Example 1. Does an added electron lower the energy: the cation CHCl₂O⁺ (SMILES [OH+]=C(Cl)Cl), in the valence orbitals of 6-31G

The cation CHCl₂O⁺ (SMILES [OH+]=C(Cl)Cl, with its heavy atoms numbered from the left). Its nuclei are fixed at these points, in Å:
O 1.599 0.038 0
C 0.329 0.006 0
Cl3 −0.525 −1.434 0
Cl4 −0.468 1.462 0
H 2.109 −0.803 0
We keep 24 electrons in 17 localized RHF/6-31G valence orbitals, freeze 24 core electrons and leave out everything beyond the span of the intrinsic atomic orbitals (built on a minimal ANO-RCC basis). Filled in Hartree–Fock: 1 = sp(O), 2 = σ(O–C), 3 = πz(O–C), 4 = σ(O–H), 5 = σ(C–Cl3), 6 = σ(C–Cl4), 7 = s(Cl3), 8 = pz(Cl3), 9 = p(Cl3), 10 = s(Cl4), 11 = pz(Cl4), 12 = p(Cl4). Empty: 13 = σ*(O–C), 14 = πz*(O–C), 15 = σ*(O–H), 16 = σ*(C–Cl3), 17 = σ*(C–Cl4).

H is the Hamiltonian in these orbitals, defined by its integrals rounded to doubles, and E(24) is its lowest singlet energy with 24 electrons and E(25) its lowest doublet energy with 25, in this finite basis and not the continuum. Energies are in millihartree, measured from the Hartree–Fock energy, rounded to −1031.81088 hartree. Hartree–Fock means the solution that our iterations reach, which need not be the lowest. Bounds are proved, rounding errors included, and other numbers are only computed. The bounds on each energy are rounded outwards, and their sums and differences come from the printed numbers. A solve can stop short of its optimum, usually by under 0.1 millihartree, so two solves of the same program can differ slightly. We want D = E(25) − E(24).

On the diagonal of the Fock matrix, the highest occupied orbitals are p(Cl4) at −745, pz(Cl4) at −759 and p(Cl3) at −762, and the lowest empty ones are πz*(O–C) at −181, σ*(C–Cl3) at 26 and σ*(C–Cl4) at 46. For E(25), the part of Hartree–Fock below is played by a low determinant that we get from it by adding 14↑.

A lower bound L comes from a semidefinite program that writes H − L as a sum of squares, plus terms that vanish at this electron number and spin. The P, Q and G conditions supply the squares O†O in which O is a sum of terms a_p a_q (P), of terms a†_p a†_q (Q), or of terms a†_p a_q and a constant (G). The T2′ condition supplies (C + u)†(C + u) + (C + v)(C + v)†, whose three-body parts cancel. Here C is a sum of cubic terms a†_p a_q a_r, and u and v are sums of single annihilators. For a singlet we use the doublet part of T2′, in which C has spin ½, and otherwise its terms that change S_z by ½, in the state with S_z = S. The dual program minimizes the energy over one- and two-electron density matrices that give the vanishing terms a zero mean and no allowed square a negative one. No real state need have these relaxed density matrices. A square's mean is a quadratic form in its coefficients, so each condition says that this form's matrix has no negative eigenvalue. To write it, we normal-order the terms with respect to Hartree–Fock, and count distinct products of spin-orbital operators as orthonormal.

Upper bounds come from selected-CI trial states. For each energy we try two or more choices of orbitals and starting point, suggested by a rough solve with T2′ in full, and keep the most promising.

Errors don't cancel when we bound each energy separately: a lower bound on D needs lower bounds on the energies that it adds and upper bounds on those that it subtracts. We first compute a series of bounds on each energy, from cheap to costly. To see which of them matter for D, we then start from the cheapest and bring in the others one at a time. Each step goes where the slack is, as judged from the bounds already in use. We estimate each energy as its trial state's plus the second-order perturbation correction, and a bound's slack as its distance from that estimate. If a lower bound passes the estimate, we measure the slack from that bound instead. Where a second-order correction has too many terms to sum, we estimate it from a random sample of them. Until the sign of D is proved, we aim to prove the sign of its present estimate. A lower bound is raised by allowing T2′ on more index triples pqr, with any u and v. Occupied means filled or half filled in Hartree–Fock. We give the lowest eigenvalue of that T2′ matrix at the previous lower bound's relaxed density matrices, in thousandths. A negative eigenvalue is a violation, and any above −0.05 is shown as 0.

We start with the smallest trial states, and the lower bounds from P, Q and G alone:
energy | determinants | in | upper bound | correction | estimate | lower bound
E(24) | 995 | natural orbitals | −140.45 | −20.08 | −160.53 | −195.31
E(25) | 998 | natural orbitals | −339.47 | −10.08 | −349.55 | −374.74
So D ≥ −374.74 + 140.45 = −234.29 and D ≤ −339.47 + 195.31 = −144.16, and we estimate D ≈ −189.02.

That already proves that adding an electron lowers the energy in this basis. We go on to narrow the interval.

Step 1. The slack that we can reduce is 34.78 below E(24), 20.08 above E(24), 25.19 below E(25) and 10.08 above E(25).
We take the next lower bound on E(24), which allows T2′ on the 2448 triples with q and r occupied, where the lowest eigenvalue is −12.7. Then E(24) ≥ −180.48, which gains 14.83.
So D ≤ −339.47 + 180.48 = −158.99.

Step 2. The slack that we can reduce is 19.95 below E(24), 20.08 above E(24), 25.19 below E(25) and 10.08 above E(25).
We take the next lower bound on E(25), which allows T2′ on the 2873 triples with q and r occupied, where the lowest eigenvalue is −12.5. Then E(25) ≥ −363.08, which gains 11.66.
So D ≥ −363.08 + 140.45 = −222.63.

Step 3. The slack that we can reduce is 19.95 below E(24), 20.08 above E(24), 13.53 below E(25) and 10.08 above E(25).
We take the next trial state for E(24), of about 9,900 determinants. Then E(24) ≤ −155.01, which gains 14.56, and the correction of −3.98 makes the estimate −158.99.
So D ≥ −363.08 + 155.01 = −208.07.

Step 4. The slack that we can reduce is 21.49 below E(24), 3.98 above E(24), 13.53 below E(25) and 10.08 above E(25).
We take the next lower bound on E(24), which allows T2′ on all 4913 triples, where the lowest eigenvalue is −16.4. Then E(24) ≥ −160.63, which gains 19.85.
So D ≤ −339.47 + 160.63 = −178.84.

Step 5. The slack that we can reduce is 3.98 above E(24), 13.53 below E(25) and 10.08 above E(25).
We take the next lower bound on E(25), which allows T2′ on all 4913 triples, where the lowest eigenvalue is −15.3. Then E(25) ≥ −350.34, which gains 12.74.
So D ≥ −350.34 + 155.01 = −195.33.

Step 6. The slack that we can reduce is 3.98 above E(24) and 10.08 above E(25).
We take the next trial state for E(25), of about 20,000 determinants. Then E(25) ≤ −348.65, which gains 9.18, and the correction of −0.93 makes the estimate −349.58.
So D ≤ −348.65 + 160.63 = −188.02.

Step 7. The slack that we can reduce is 3.98 above E(24) and 0.93 above E(25).
We take the next trial state for E(24), of about 200,000 determinants. Then E(24) ≤ −158.81, which gains 3.80, and the correction of −0.24 makes the estimate −159.05.
So D ≥ −350.34 + 158.81 = −191.53.

Step 8. The slack that we can reduce is 0.24 above E(24) and 0.93 above E(25).
We take the next trial state for E(25), of about 400,000 determinants. Then E(25) ≤ −349.60, which gains 0.95, and the correction of −0.01 makes the estimate −349.61.
So D ≤ −349.60 + 160.63 = −188.97.

Step 9. The slack that we can reduce is 0.24 above E(24).
We take the next trial state for E(24), of about 1.7 million determinants. Then E(24) ≤ −159.05, which gains 0.24, and the correction of −0.01 makes the estimate −159.06.
So D ≥ −350.34 + 159.05 = −191.29.

In the end −191.29 ≤ D ≤ −188.97, which is about −5.21 to −5.14 eV. The estimated slack that remains is 2.30 in the lower bounds and 0.02 in the upper bounds.

From the best trial state for E(24) to that for E(25), the occupations that change most are πz*(O–C) by +0.95.

Example 2. Bounding the singlet–triplet gap: nitromethane with its C–N bond stretched to 2.95 Å, in the valence orbitals of 6-31G

The definitions and methods carry over from above, with every symbol now referring to this example.

Nitromethane (CH₃NO₂, SMILES C[N+](=O)[O-], with its heavy atoms numbered from the left), with its C–N bond stretched from 1.47 to 2.95 Å. Its nuclei are fixed at these points, in Å:
C −2.362 0.003 0
N 0.588 0.006 0
O3 1.138 −0.001 1.072
O4 1.138 −0.001 −1.072
H5 −2.701 −1.034 0
H6 −2.724 0.495 0.9
H7 −2.724 0.495 −0.9
We keep 24 electrons in 19 localized RHF/6-31G valence orbitals, freeze 8 core electrons and leave out everything beyond the span of the intrinsic atomic orbitals (built on a minimal ANO-RCC basis). Filled in Hartree–Fock: 1 = σ(C–N), 2 = σ(C–H5), 3 = σ(C–H6), 4 = σ(C–H7), 5 = σ(N–O3), 6 = π(N–O3), 7 = σ(N–O4), 8 = π(N–O4), 9 = s(O3), 10 = p(O3), 11 = s(O4), 12 = p(O4). Empty: 13 = σ*(C–N), 14 = σ*(C–H5), 15 = σ*(C–H6), 16 = σ*(C–H7), 17 = σ*(N–O3), 18 = π*(O3–N–O4), 19 = σ*(N–O4).

H is the Hamiltonian in these orbitals, defined by its integrals rounded to doubles, and E(singlet) and E(triplet) are its lowest energies at those spins, in this finite basis and not the continuum. Energies are in millihartree, measured from the Hartree–Fock energy, rounded to −243.33819 hartree. We want D = E(triplet) − E(singlet).

On the diagonal of the Fock matrix, the highest occupied orbitals are p(O3) at −492, p(O4) at −492 and π(N–O3) at −546, and the lowest empty ones are σ*(C–N) at −31, π*(O3–N–O4) at 180 and σ*(C–H5) at 505. For E(triplet), the part of Hartree–Fock below is played by a low determinant that we get from it by removing 10↓ and adding 13↑.

We start with the smallest trial states, and the lower bounds from P, Q and G alone:
energy | determinants | in | upper bound | correction | estimate | lower bound
E(singlet) | 2,000 | natural orbitals | −309.51 | −29.42 | −338.93 | −407.83
E(triplet) | 1,000 | natural orbitals | −285.49 | −45.06 | −330.55 | −376.29
So D ≥ −376.29 + 309.51 = −66.78 and D ≤ −285.49 + 407.83 = 122.34, and we estimate D ≈ 8.38.

Step 1, aiming to prove D > 0. The slack that we can reduce is 29.42 above E(singlet) and 45.74 below E(triplet).
We take the next lower bound on E(triplet), which allows T2′ on the 5239 triples with at least two indices occupied, where the lowest eigenvalue is −35.5. Then E(triplet) ≥ −337.10, which gains 39.19.
So D ≥ −337.10 + 309.51 = −27.59.

Step 2, aiming to prove D > 0. The slack that we can reduce is 29.42 above E(singlet) and 6.55 below E(triplet).
We take the next trial state for E(singlet), of about 9,900 determinants. Then E(singlet) ≤ −329.83, which gains 20.32, and the correction of −8.73 makes the estimate −338.56.
So D ≥ −337.10 + 329.83 = −7.27.

Step 3, aiming to prove D > 0. The slack that we can reduce is 8.73 above E(singlet) and 6.55 below E(triplet).
We take the next trial state for E(singlet), of about 99,000 determinants. Then E(singlet) ≤ −337.74, which gains 7.91, and the correction of −1.65 makes the estimate −339.39.
So D ≥ −337.10 + 337.74 = 0.64.

That proves that the singlet lies below the triplet. We go on to narrow the interval.

Step 4. The slack that we can reduce is 68.44 below E(singlet), 1.65 above E(singlet), 6.55 below E(triplet) and 45.06 above E(triplet).
We take the next lower bound on E(singlet), which allows T2′ on the 4752 triples with at least two indices occupied, where the lowest eigenvalue is −21.6. Then E(singlet) ≥ −370.24, which gains 37.59.
So D ≤ −285.49 + 370.24 = 84.75.

Step 5. The slack that we can reduce is 30.85 below E(singlet), 1.65 above E(singlet), 6.55 below E(triplet) and 45.06 above E(triplet).
We take the next trial state for E(triplet), of about 10,000 determinants. Then E(triplet) ≤ −318.36, which gains 32.87, and the correction of −6.13 makes the estimate −324.49.
So D ≤ −318.36 + 370.24 = 51.88.

Step 6. The slack that we can reduce is 30.85 below E(singlet), 1.65 above E(singlet), 12.61 below E(triplet) and 6.13 above E(triplet).
We take the next lower bound on E(singlet), which allows T2′ on all 6859 triples, where the lowest eigenvalue is −17.8. Then E(singlet) ≥ −343.48, which gains 26.76.
So D ≤ −318.36 + 343.48 = 25.12.

Step 7. The slack that we can reduce is 1.65 above E(singlet), 12.61 below E(triplet) and 6.13 above E(triplet).
We take the next lower bound on E(triplet), which allows T2′ on all 6859 triples, where the lowest eigenvalue is −7.9. Then E(triplet) ≥ −326.95, which gains 10.15.
So D ≥ −326.95 + 337.74 = 10.79.

Step 8. The slack that we can reduce is 1.65 above E(singlet) and 6.13 above E(triplet).
We take the next trial state for E(triplet), of about 50,000 determinants. Then E(triplet) ≤ −322.98, which gains 4.62, and the correction of −1.56 makes the estimate −324.54.
So D ≤ −322.98 + 343.48 = 20.50.

Step 9. The slack that we can reduce is 1.65 above E(singlet) and 1.56 above E(triplet).
We take the next trial state for E(singlet), of about 990,000 determinants. Then E(singlet) ≤ −339.17, which gains 1.43, and the correction of −0.18 makes the estimate −339.35.
So D ≥ −326.95 + 339.17 = 12.22.

Step 10. The slack that we can reduce is 0.18 above E(singlet) and 1.56 above E(triplet).
We take the next trial state for E(triplet), of about 250,000 determinants. Then E(triplet) ≤ −324.23, which gains 1.25, and the correction of −0.36 makes the estimate −324.59.
So D ≤ −324.23 + 343.48 = 19.25.

Step 11. The slack that we can reduce is 0.18 above E(singlet) and 0.36 above E(triplet).
We take the next trial state for E(triplet), of about 1.2 million determinants. Then E(triplet) ≤ −324.54, which gains 0.31, and the correction of −0.05 makes the estimate −324.59.
So D ≤ −324.54 + 343.48 = 18.94.

Step 12. The slack that we can reduce is 0.18 above E(singlet).
We take the next trial state for E(singlet), of about 3 million determinants. Then E(singlet) ≤ −339.31, which gains 0.14, and the correction of −0.05 makes the estimate −339.36.
So D ≥ −326.95 + 339.31 = 12.36.

In the end 12.36 ≤ D ≤ 18.94, which is about 0.34 to 0.52 eV. The estimated slack that remains is 6.48 in the lower bounds and 0.10 in the upper bounds.

From the best trial state for E(singlet) to that for E(triplet), the occupations that change most are σ*(C–N) by +0.41, σ(C–N) by −0.17, p(O3) by −0.10 and p(O4) by −0.10.

Example 3. Bounding the singlet–triplet gap: difluoramine with its F1–N and N–F3 bonds stretched to 2.20 Å, in 6-31G

The definitions and methods carry over from above, with every symbol now referring to this example.

Difluoramine (F₂HN, SMILES FNF, with its heavy atoms numbered from the left), with its F1–N and N–F3 bonds stretched from 1.38 to 2.20 Å. Its nuclei are fixed at these points, in Å:
F1 0.064 0.428 −1.736
N −0.247 −0.887 0
F3 0.064 0.428 1.736
H 0.586 −1.503 0
We keep 20 electrons in 26 localized RHF/6-31G orbitals, and freeze 6 core electrons. Filled in Hartree–Fock: 1 = s(F1), 2 = p(F1), 3 = p′(F1), 4 = σ(F1–N), 5 = sp(N), 6 = σ(N–F3), 7 = σ(N–H), 8 = s(F3), 9 = p(F3), 10 = p′(F3). Empty: 11 = σ*(F1–N), 12 = σ*(N–F3), 13 = σ*(N–H). Outer (empty, and beyond the valence shells): 14–17 = s, px, py, pz on F1; 18–21 = s, px, py, pz on N; 22–25 = s, px, py, pz on F3; 26 = s on H.

H is the Hamiltonian in these orbitals, defined by its integrals rounded to doubles, and E(singlet) and E(triplet) are its lowest energies at those spins, in this finite basis and not the continuum. Energies are in millihartree, measured from the Hartree–Fock energy, rounded to −253.37297 hartree. We want D = E(triplet) − E(singlet).

On the diagonal of the Fock matrix, the highest occupied orbitals are σ(F1–N) at −533, σ(N–F3) at −533 and p′(F1) at −632, and the lowest empty ones are σ*(F1–N) at −96, σ*(N–F3) at −96 and σ*(N–H) at 368. For E(triplet), the part of Hartree–Fock below is played by a low determinant that we get from it by removing 6↓ and adding 12↑.

Occupied means filled or half filled in Hartree–Fock, and outer orbitals are the empty ones beyond the valence shells.

We start with the smallest trial states, and the lower bounds from P, Q and G alone:
energy | determinants | in | upper bound | correction | estimate | lower bound
E(singlet) | 996 | localized orbitals | −451.42 | −106.53 | −557.95 | −658.14
E(triplet) | 3,000 | localized orbitals | −475.41 | −57.97 | −533.38 | −638.69
So D ≥ −638.69 + 451.42 = −187.27 and D ≤ −475.41 + 658.14 = 182.73, and we estimate D ≈ 24.57.

Step 1, aiming to prove D > 0. The slack that we can reduce is 106.53 above E(singlet) and 105.31 below E(triplet).
We take the next trial state for E(singlet), of about 5,000 determinants. Then E(singlet) ≤ −518.69, which gains 67.27, and the correction of −36.94 makes the estimate −555.63.
So D ≥ −638.69 + 518.69 = −120.00.

Step 2, aiming to prove D > 0. The slack that we can reduce is 36.94 above E(singlet) and 105.31 below E(triplet).
We take the next lower bound on E(triplet), which allows T2′ on the 3146 triples with q and r occupied, where the lowest eigenvalue is −58.9. Then E(triplet) ≥ −610.66, which gains 28.03.
So D ≥ −610.66 + 518.69 = −91.97.

Step 3, aiming to prove D > 0. The slack that we can reduce is 36.94 above E(singlet) and 77.28 below E(triplet).
We take the next lower bound on E(triplet), which allows T2′ on the 8788 triples with at most one outer index, where the lowest eigenvalue is −54.7. Then E(triplet) ≥ −568.91, which gains 41.75.
So D ≥ −568.91 + 518.69 = −50.22.

Step 4, aiming to prove D > 0. The slack that we can reduce is 36.94 above E(singlet) and 35.53 below E(triplet).
We take the next trial state for E(singlet), of about 25,000 determinants. Then E(singlet) ≤ −537.95, which gains 19.26, and the correction of −22.17 makes the estimate −560.12.
So D ≥ −568.91 + 537.95 = −30.96.

Step 5, aiming to prove D > 0. The slack that we can reduce is 22.17 above E(singlet) and 35.53 below E(triplet).
We take the next lower bound on E(triplet), which allows T2′ on all 17576 triples, where the lowest eigenvalue is −4.8. Then E(triplet) ≥ −554.61, which gains 14.30.
So D ≥ −554.61 + 537.95 = −16.66.

Step 6, aiming to prove D > 0. The slack that we can reduce is 22.17 above E(singlet).
We take the next trial state for E(singlet), of about 120,000 determinants. Then E(singlet) ≤ −551.51, which gains 13.56, and the correction of −10.46 makes the estimate −561.97.
So D ≥ −554.61 + 551.51 = −3.10.

Step 7, aiming to prove D > 0. The slack that we can reduce is 10.46 above E(singlet).
We take the next trial state for E(singlet), of about 2.5 million determinants. Then E(singlet) ≤ −562.70, which gains 11.19, and the correction of −2.58 makes the estimate −565.28.
So D ≥ −554.61 + 562.70 = 8.09.

That proves that the singlet lies below the triplet. We go on to narrow the interval.

Step 8. The slack that we can reduce is 92.86 below E(singlet) and 57.97 above E(triplet).
We take the next lower bound on E(singlet), which allows T2′ on the 2600 triples with q and r occupied, where the lowest eigenvalue is −10.6. Then E(singlet) ≥ −644.55, which gains 13.59.
So D ≤ −475.41 + 644.55 = 169.14.

Step 9. The slack that we can reduce is 79.27 below E(singlet) and 57.97 above E(triplet).
We take the next lower bound on E(singlet), which allows T2′ on the 8788 triples with at most one outer index, where the lowest eigenvalue is −62.5. Then E(singlet) ≥ −589.59, which gains 54.96.
So D ≤ −475.41 + 589.59 = 114.18.

Step 10. The slack that we can reduce is 24.31 below E(singlet) and 57.97 above E(triplet).
We take the next trial state for E(triplet), of about 60,000 determinants. Then E(triplet) ≤ −518.51, which gains 43.10, and the correction of −16.84 makes the estimate −535.35.
So D ≤ −518.51 + 589.59 = 71.08.

Step 11. The slack that we can reduce is 24.31 below E(singlet) and 16.84 above E(triplet).
We take the next lower bound on E(singlet), which allows T2′ on all 17576 triples, where the lowest eigenvalue is −4.9. Then E(singlet) ≥ −573.59, which gains 16.00.
So D ≤ −518.51 + 573.59 = 55.08.

Step 12. The slack that we can reduce is 16.84 above E(triplet).
We take the next trial state for E(triplet), of about 300,000 determinants. Then E(triplet) ≤ −530.84, which gains 12.33, and the correction of −9.31 makes the estimate −540.15.
So D ≤ −530.84 + 573.59 = 42.75.

Step 13. The slack that we can reduce is 9.31 above E(triplet).
We take the next trial state for E(triplet), of about 2.4 million determinants. Then E(triplet) ≤ −539.74, which gains 8.90, and the correction of −3.97 makes the estimate −543.71.
So D ≤ −539.74 + 573.59 = 33.85.

In the end 8.09 ≤ D ≤ 33.85, which is about 0.22 to 0.92 eV. The estimated slack that remains is 19.21 in the lower bounds and 6.55 in the upper bounds.

From the best trial state for E(singlet) to that for E(triplet), the occupations that change most are σ*(N–F3) by +0.27, σ*(F1–N) by +0.23, σ(N–F3) by −0.22 and σ(F1–N) by −0.19.